Confining the equilibrium size of ¹A₁ in two electrons on charges 3/2, 3/2 and 3/4 (equilateral triangle)

Two electrons move in the continuum around fixed point charges: X(1), X(2) and X(3) form an equilateral triangle of side R. In atomic units Ĥ = h₁ + h₂ + 1/r₁₂ + C/R, with h = −∇²/2 − (3/2)/r_X(1) − (3/2)/r_X(2) − (3/4)/r_X(3). Here C/R is the centres' exact repulsion, so C is 2·(9/8)/1 + (9/4)/1 = 4.5. The point group is C2v, with X(1) at (0, 0.50, −0.17)R, X(2) at (0, −0.50, −0.17)R and X(3) at (0, 0, 0.69)R. E(R) is the lowest level in ¹A₁ (totally symmetric). Where is its minimum, with the shape held fixed?

Bounds are rounded outwards (lower ones down, upper ones up), and each chord's constant term comes from its rounded slope. Gaps and the percentage come from the printed numbers, and the gaps are rounded up.

At each size, h is replaced by certified lower bounds on its levels, and 1/r₁₂ by the smaller (Q r₁₂ Q)⁻¹ on a set Q of orbital pairs. That is Bazley's lower bound on E, and it also gives a ρ below the next level. A normalized ψ of K correlated Gaussians gives the upper bound λ, with residual r = (Ĥ − λ)ψ. For a shift c that makes Ĥ + c positive, (Ĥ − E)(Ĥ − ρ)/(Ĥ + c) ≥ 0. This weighted form of Temple's inequality puts E within the gap μ(ρ + c)/(ρ − λ) of λ, for a certified μ ≥ ⟨r|(Ĥ + c)⁻¹|r⟩, rounded up far enough to cover the rounding of λ. An uncertified scan with a small basis locates the well and guides the choice of sizes. At R = 1.85, where ρ = −1.059 and c = 6.168:

K | λ | weighted gap
8 | −1.9722 | 0.0175·5.109/0.9132 ≤ 0.0980
16 | −1.9784 | 0.00390·5.109/0.9194 ≤ 0.0217
32 | −1.97977 | 0.000668·5.109/0.92077 ≤ 0.00371
64 | −1.980018 | 7.68×10⁻⁵·5.109/0.921018 ≤ 0.000427
128 | −1.9800428 | 8.61×10⁻⁶·5.109/0.9210428 ≤ 0.0000478
256 | −1.98004543 | 1.31×10⁻⁶·5.109/0.92104543 ≤ 0.00000727

The well's lowest upper bound is U = −1.98004543, at R = 1.85. Other sizes, each with its own c, can do with fewer Gaussians where they lie well above that:

R | Bazley | ρ | K | λ | weighted gap | best lower bound L | seconds
1 | −1.7019 | −0.061 | 16 | −1.6505 | 0.00350·6.439/1.5895 ≤ 0.0142 | −1.6647 | 3.8
1.5 | −1.9888 | −0.829 | 64 | −1.956193 | 6.96×10⁻⁵·5.371/1.127193 ≤ 0.000332 | −1.956525 | 6.3
1.71 | −2.0067 | −0.983 | 128 | −1.9773873 | 8.40×10⁻⁶·4.986/0.9943873 ≤ 0.0000422 | −1.9774295 | 13
1.79 | −2.0075 | −1.029 | 128 | −1.9796528 | 7.85×10⁻⁶·5.058/0.9506528 ≤ 0.0000418 | −1.9796946 | 15
1.822 | −2.0067 | −1.046 | 256 | −1.97998200 | 1.04×10⁻⁶·5.085/0.93398200 ≤ 0.00000567 | −1.97998767 | 51
1.834 | −2.0061 | −1.052 | 256 | −1.98003303 | 1.04×10⁻⁶·5.095/0.92803303 ≤ 0.00000571 | −1.98003874 | 52
1.85 | −2.0052 | −1.059 | 256 | −1.98004543 | 1.31×10⁻⁶·5.109/0.92104543 ≤ 0.00000727 | −1.98005270 | 45
1.857 | −2.0053 | −1.063 | 256 | −1.98003202 | 1.17×10⁻⁶·5.114/0.91703202 ≤ 0.00000653 | −1.98003855 | 42
1.868 | −2.0053 | −1.069 | 256 | −1.97998882 | 1.03×10⁻⁶·4.923/0.91098882 ≤ 0.00000557 | −1.97999439 | 48
1.895 | −2.0073 | −1.094 | 256 | −1.97977596 | 1.08×10⁻⁶·4.932/0.88577596 ≤ 0.00000602 | −1.97978198 | 45
1.96 | −2.0043 | −1.124 | 128 | −1.9787354 | 8.06×10⁻⁶·4.981/0.8547354 ≤ 0.0000470 | −1.9787824 | 15
2.1 | −1.9970 | −1.183 | 64 | −1.974833 | 7.69×10⁻⁵·4.875/0.791833 ≤ 0.000474 | −1.975307 | 6.3
2.35 | −1.9838 | −1.286 | 64 | −1.966625 | 6.74×10⁻⁵·4.8/0.680625 ≤ 0.000476 | −1.967101 | 6.6
2.55 | −1.9770 | −1.362 | 64 | −1.962072 | 6.14×10⁻⁵·4.874/0.600072 ≤ 0.000499 | −1.962571 | 8.3
2.7 | −1.9727 | −1.407 | 128 | −1.9608226 | 6.05×10⁻⁶·4.927/0.5538226 ≤ 0.0000539 | −1.9608765 | 16
2.75 | −1.9721 | −1.420 | 64 | −1.960831 | 5.25×10⁻⁵·4.744/0.540831 ≤ 0.000461 | −1.961292 | 6.8
2.9 | −1.9704 | −1.453 | 64 | −1.962255 | 4.82×10⁻⁵·4.796/0.509255 ≤ 0.000454 | −1.962709 | 6.2
3.2 | −1.9759 | −1.496 | 64 | −1.970341 | 3.51×10⁻⁵·4.898/0.474341 ≤ 0.000363 | −1.970704 | 7.6
3.4 | −1.9831 | −1.515 | 128 | −1.9785201 | 2.55×10⁻⁶·4.962/0.4635201 ≤ 0.0000273 | −1.9785474 | 14
4.1 | −2.0151 | −1.537 | 32 | −2.01280 | 0.000106·5.166/0.47580 ≤ 0.00116 | −2.01396 | 4.6

Scaling lengths by R turns R²Ĥ into a kinetic energy plus R times a fixed potential, so R²E is concave and lies above its chords. Between sizes a and b, R²(E − U) is therefore at least its own chord less |U|(R − a)(b − R). Give each size with L > U the reach w = R√((L − U)/|U|), rounded down. By Cauchy–Schwarz, E stays above U between two sizes whose reaches add up to more than the step between them:

R | L − U | w | w + next w, against the step
1 | 0.31534543 | 0.399 | 0.562 > 0.5
1.5 | 0.02352043 | 0.163 | 0.2251 > 0.21
1.71 | 0.00261593 | 0.0621 | 0.0859 > 0.08
1.79 | 0.00035083 | 0.0238 | 0.03364 > 0.032
1.822 | 0.00005776 | 0.00984 | 0.01321 > 0.012
1.834 | 0.00000669 | 0.00337 | —
1.85 | −0.00000727 | no reach | —
1.857 | 0.00000688 | 0.00346 | 0.01294 > 0.011
1.868 | 0.00005104 | 0.00948 | 0.03128 > 0.027
1.895 | 0.00026345 | 0.0218 | 0.0713 > 0.065
1.96 | 0.00126303 | 0.0495 | 0.1515 > 0.14
2.1 | 0.00473843 | 0.102 | 0.292 > 0.25
2.35 | 0.01294443 | 0.19 | 0.429 > 0.2
2.55 | 0.01747443 | 0.239 | 0.504 > 0.15
2.7 | 0.01916893 | 0.265 | 0.532 > 0.05
2.75 | 0.01875343 | 0.267 | 0.538 > 0.15
2.9 | 0.01733643 | 0.271 | 0.49 > 0.3
3.2 | 0.00934143 | 0.219 | 0.3125 > 0.2
3.4 | 0.00149803 | 0.0935 | —
4.1 | −0.03391457 | no reach | —

For small R, uniting the centres and dropping the electrons' repulsion (1s², charge 15/4) gives E ≥ −14.0625 + 4.5/R, which is at least 0.93 up to R = 0.3. Its reach there is 0.363, and 0.762 > 0.7 joins it to R = 1. Over R ≤ 3.4, then, E is lowest between R = 1.834 and 1.857 (±0.62%), which proves a local minimum. The chords there, rounded down to R²E ≥ 6.72355000 − 7.29744885R and 6.78947608 − 7.33308457R, keep E above −1.9800835 and −1.9800545, so that minimum is in [−1.9800835, −1.98004543]. E is at least −1.9608765 at R = 2.7 and down to −2.01280 or less at 4.1, so a barrier separates the well from the latter size. Scaling a trial function of kinetic energy T from its own size a gives E(R) ≤ T(a/R)² + (λ − T)(a/R). That is weakest between R = 2.55 and 2.7, where T = 1.9236 and 1.9562, and keeps E below −1.959 all the way. So the barrier is between 0.01916893 and 0.0210835 high. The minimum is at least 0.2699165 above separated centres with one 1s electron on a charge 3/2 and one 1s electron on another charge 3/2 (−9/8 − 9/8 = −2.25). Bazley's bounds alone first exceed U at R = 1 and 2.55, going outwards.